A copper complex with 2 nuclei, in a field

An electron spin 1/2 has H = 60 Sᶻ + Σ A S·I (model values, MHz) with 1 × ³⁵Cl (I = 3/2, A = 2) and 1 × ⁶³Cu (I = 3/2, A = −40). Bound the lowest energy E at M = Sᶻ + Σ Iᶻ = 1/2 and 3/2.

Bounds are rounded outwards (lower ones down, upper ones up), and the pieces' minima and the coefficients in Hψ/ψ are rounded down. Gains and percentages come from the printed bounds.

A star of bonds has no sign problem, so by Perron–Frobenius each group's total spin K is maximal in the lowest state, K = (3/2, 3/2). Give each a piece A S·K + βSᶻ − μm, with m = Sᶻ + Kᶻ. These sum to H − μM if Σβ = 60 + μ, and then E ≥ μM + the sum of their minima. Their lower Breit–Rabi levels are −A/4 − μm − ½√(A²(K+½)² + 2Aβm + β²), or AK/2 ± β/2 − μm in the stretched states m = ±(K+½). With μ = 0, β = (60, 0) gives E ≥ −31.549 − 30.000 = −61.549 at every M.

Barta's bound is E ≥ min Hψ/ψ for any ψ > 0, with the off-diagonal elements made negative. View a group as 2K qubits with n up, and take ψ = Π zⁿ. To the diagonal energy, flip-flops add −Σ|A|z(2K − n)/2 with the electron up, and −Σ|A|n/(2z) with it down.

M = 1/2. The basis state Sᶻ = −1/2, Kᶻ = (3/2, −1/2) gives E ≤ −(60 + 2×3/2 + 40×1/2)/2 = −41.5. With μ = 11 the minima are:
  A = 2, β = 8, at m = 1: −0.5 − 11 − ½√(4² + 32 + 8²) ≥ −16.792
  A = −40, β = 63, at m = −1: 10 + 11 − ½√(80² + 5040 + 63²) ≥ −41.067
So E ≥ −16.792 − 41.067 + 5.5 = −52.359. With z = (16.91, 1.896), Hψ/ψ is at least:
  electron up, Σn = 3: −105.99 + 17.91n₁ + 17.92n₂, least at (3, 0): −52.26
  electron down, Σn = 4: −58.5 − 1.06n₁ + 9.451n₂, least at (3, 1): −52.229
So E ≥ −52.26 by Barta. Diagonalizing 7 states certifies [−52.1320, −52.1319], with ⟨Kᶻ⟩ ≈ (1.50, −0.58).

M = 3/2. The basis state Sᶻ = −1/2, Kᶻ = (3/2, 1/2) gives E ≤ −(60 + 2×3/2 − 40×1/2)/2 = −21.5. With μ = 14 the minima are:
  A = 2, β = 11, at m = 1: −0.5 − 14 − ½√(4² + 44 + 11²) ≥ −21.227
  A = −40, β = 63, at m = 0: 10 − ½√(80² + 63²) ≥ −40.915
So E ≥ −21.227 − 40.915 + 21 = −41.142. With z = (20.27, 2.063), Hψ/ψ is at least:
  electron up, Σn = 4: −126.09 + 21.27n₁ + 21.26n₂, least at (1, 3): −41.04
  electron down, Σn = 5: −58.5 − 1.05n₁ + 10.305n₂, least at (3, 2): −41.04
So E ≥ −41.04 by Barta. Diagonalizing 5 states certifies [−40.9906, −40.9905], with ⟨Kᶻ⟩ ≈ (1.50, 0.31).

Each bound's distance from the upper end of E's enclosure, relative to that end's gain below the basis state. The last two bounds optimize a log ψ that is quadratic in the n's:
M | gain | pieces | Barta | quadratic, lower | quadratic, upper
1/2 | 10.6319 | 2.1% | 1.2% | −52.148 (0.15%) | −52.1319 (<0.01%)
3/2 | 19.4905 | 0.78% | 0.25% | −40.9906 (<0.01%) | −40.9905 (<0.01%)